Ranking eight arrangements of HeH₃³⁺ at R = 1.5 bohr

Two electrons (three for doublets and quartets) move in the continuum around fixed charges Z = 2, 1, 1 and 1. In atomic units Ĥ is the sum of h = −∇²/2 − ΣZ/r for each electron and the Coulomb energies among the electrons and among the centres. With R = 1.5, the shapes are:
(a) H(1), He, H(2) and H(3) lie on a line in that order, with spacings R, 3R/2 and R (C∞v)
(b) He, H(1), H(2) and H(3) lie on a line in that order, with spacings R, 3R/2 and R (C∞v)
(c) H(1), He, H(2) and H(3) lie on a line in that order, with spacings R, 2R and R (C∞v)
(d) He, H(1), H(2) and H(3) lie on a line in that order, with spacings R, 2R and R (C∞v)
(e) He, H(2) and H(3) form an equilateral triangle, at a distance R from H(1) at its centre (C2v, in the yz plane)
(f) H(1), H(2) and H(3) form an equilateral triangle, at a distance R from He at its centre (D3h)
(g) He, H(1), H(2) and H(3) go round a square of side R (C2v, in the yz plane)
(h) He, H(1), H(2) and H(3) form a regular tetrahedron of edge R (C3v)
How are their lowest singlets, triplets, doublets and quartets ordered?

Bounds are rounded outwards (lower ones down, upper ones up). Widths come from the printed bounds.

Each shape's own Coulomb energy, and certified bounds on its lowest one-electron levels, are:

shape | centres' energy | lower bounds on the levels of h
(a) | 1/1.5 + 2/1.5 + 2/2.25 + 1/3.75 + 2/3.75 + 1/5.25 ≈ 3.879 | 1σ −3.389, 2σ −2.243, 3σ −1.879
(b) | 1/1.5 + 2/1.5 + 1/2.25 + 1/3.75 + 2/3.75 + 2/5.25 ≈ 3.625 | 1σ −3.1760, 2σ −2.1983, 3σ −1.9191
(c) | 1/1.5 + 2/1.5 + 2/3 + 1/4.5 + 2/4.5 + 1/6 = 3.5 | 1σ −3.2365, 2σ −2.0395, 3σ −1.8123
(d) | 1/1.5 + 2/1.5 + 1/3 + 1/4.5 + 2/4.5 + 2/6 ≈ 3.333 | 1σ −3.1001, 2σ −1.9921, 3σ −1.8629
(e) | 2·1/1.5 + 2/1.5 + 1/2.598 + 2·2/2.598 ≈ 4.591 | 1a₁ −3.539, 2a₁ −2.681, 1b₂ −2.107
(f) | 3·2/1.5 + 3·1/2.598 ≈ 5.155 | 1a₁′ −4.003, 1e′ −2.352, 2a₁′ −1.988
(g) | 2·1/1.5 + 2·2/1.5 + 1/2.121 + 2/2.121 ≈ 5.414 | 1a₁ −3.907, 2a₁ −2.757, 1b₂ −2.431
(h) | 3·1/1.5 + 3·2/1.5 = 6 | 1a₁ −4.154, 2a₁ −2.852, 1e −2.375

The electrons' repulsion is positive, so filling those levels gives a lower bound, called bare. Bazley's bound restores part of the repulsion, by the Cauchy–Schwarz inequality 1/r₁₂ ≥ (Q r₁₂ Q)⁻¹ on a set Q of orbital pairs. Correlated Gaussians give the upper bound. If that lies below Bazley's bound ρ on the next level of the same symmetry (or a later one, if several are treated together), their residual, weighted by the inverse kinetic energy, gives a third lower bound (Temple and Lehmann). The lowest singlet has no node and so is totally symmetric, while for other spins the lower bounds are taken over every symmetry and Gaussians are tried in the likeliest. The leading configurations' weights are uncertified. Energies below include the centres' own, unrounded. Each enclosure's width is divided by the difference between the table's highest and lowest upper bounds, and braces group overlapping enclosures.

singlet | lowest found | bare | Bazley | best enclosure | width
(a) | ¹Σ⁺ (1σ)² 91% | −2.899 | −1.879 | [−1.8077699, −1.8076984] | 0.012%
(b) | ¹Σ⁺ (1σ)² 86% | −2.727 | −1.755 | [−1.695721, −1.695607] | 0.019%
(c) | ¹Σ⁺ (1σ)² 92% | −2.973 | −1.944 | [−1.8773710, −1.8773206] | 0.0084%
(d) | ¹Σ⁺ (1σ)² 90% | −2.867 | −1.876 | [−1.8119397, −1.8118924] | 0.0078%
(e) | ¹A₁ (1a₁)² 86% | −2.487 | −1.587 | [−1.5387468, −1.5386964] | 0.0084%
(f) | ¹A₁′ (1a₁′)² 95% | −2.852 | −1.783 | [−1.7227888, −1.7227734] | 0.0026%
(g) | ¹A₁ (1a₁)² 91% | −2.400 | −1.430 | [−1.3845151, −1.3844751] | 0.0066%
(h) | ¹A₁ (1a₁)² 94% | −2.308 | −1.329 | [−1.2746516, −1.2745893] | 0.010%

So (c) < (d) < (a) < (f) < (b) < (e) < (g) < (h), with (c) the lowest of these by at least 0.0653809. Of 28 comparisons with the upper bounds, the bare bounds settle 0, Bazley's 25 and the best 28. Without the centres' energy the order is (h) < (f) < (g) < (e) < (a) < (c) < (b) < (d).

triplet | lowest found | bare | Bazley | best enclosure | width
(a) | ³Σ⁺ 1σ 2σ 95% | −1.753 | −1.360 | [−1.352169, −1.352017] | 0.014%
(b) | ³Σ⁺ 1σ 2σ 84% | −1.749 | −1.416 | [−1.412871, −1.412714] | 0.014%
(c) | ³Σ⁺ 1σ 2σ 95% | −1.776 | −1.474 | [−1.4712355, −1.4711419] | 0.0084%
(d) | ³Σ⁺ 1σ 2σ 68% | −1.759 | −1.496 | [−1.492909, −1.492763] | 0.013%
(e) | ³A₁ 1a₁ 2a₁ 98% | −1.629 | −1.120 | [−1.1091265, −1.1090864] | 0.0036%
(f) | ³E′ 1a₁′ 1e′ 98% | −1.201 | −0.617 | [−0.606069, −0.605888] | 0.016%
(g) | ³A₁ 1a₁ 2a₁ 98% | −1.250 | −0.694 | [−0.6873477, −0.6872973] | 0.0045%
(h) | ³A₁ 1a₁ 2a₁ 99% | −1.006 | −0.391 | [−0.3789150, −0.3788239] | 0.0082%

So (d) < (c) < (b) < (a) < (e) < (g) < (f) < (h), with (d) the lowest of these by at least 0.0215275. Of 28 comparisons with the upper bounds, the bare bounds settle 13, Bazley's 28 and the best 28. Without the centres' energy the order is (h) < (g) < (f) < (e) < (a) < (b) < (c) < (d).

doublet | lowest found | bare | Bazley | best enclosure | width
(b) | ²Σ⁺ | −4.925 | −3.319 | [−3.25709, −3.24751] | 1.7%
(d) | ²Σ⁺ | −4.859 | −3.380 | [−3.31489, −3.30874] | 1.1%
(f) | ²E′ | −5.204 | −2.980 | [−2.9252, −2.9061] | 3.4%
(g) | ²A₁ | −5.157 | −2.991 | [−2.9506, −2.9158] | 6.3%
(h) | ²A₁ | −5.160 | −2.850 | [−2.8239, −2.7550] | 12%

No doublet was sought for (a), (c) or (e). For the others (d) < (b) < {(g), (f)} < (h), with (d) the lowest of these by at least 0.05165. Of 10 comparisons with the upper bounds, the bare bounds settle 0, Bazley's 8 and the best 9. Without the centres' energy the order is (h) < (g) < (f) < (b) < (d).

quartet | lowest found | bare | Bazley | best enclosure | width
(b) | ⁴Σ⁺ | −3.669 | −2.561 | [−2.5602, −2.5450] | 1.6%
(d) | ⁴Σ⁺ | −3.622 | −2.613 | [−2.6084, −2.5973] | 1.1%
(f) | ⁴A₂′ | −3.553 | −1.963 | [−1.94553, −1.94265] | 0.30%
(g) | ⁴B₂ | −3.681 | −2.057 | [−2.057, −2.0373] | 2.0%
(h) | ⁴E | −3.381 | −1.663 | [−1.663, −1.6269] | 3.7%

No quartet was sought for (a), (c) or (e). For the others (d) < (b) < (g) < (f) < (h), with (d) the lowest of these by at least 0.0371. Of 10 comparisons with the upper bounds, the bare bounds settle 0, Bazley's 10 and the best 10. Without the centres' energy the order is (h) < (g) < (f) < (b) < (d).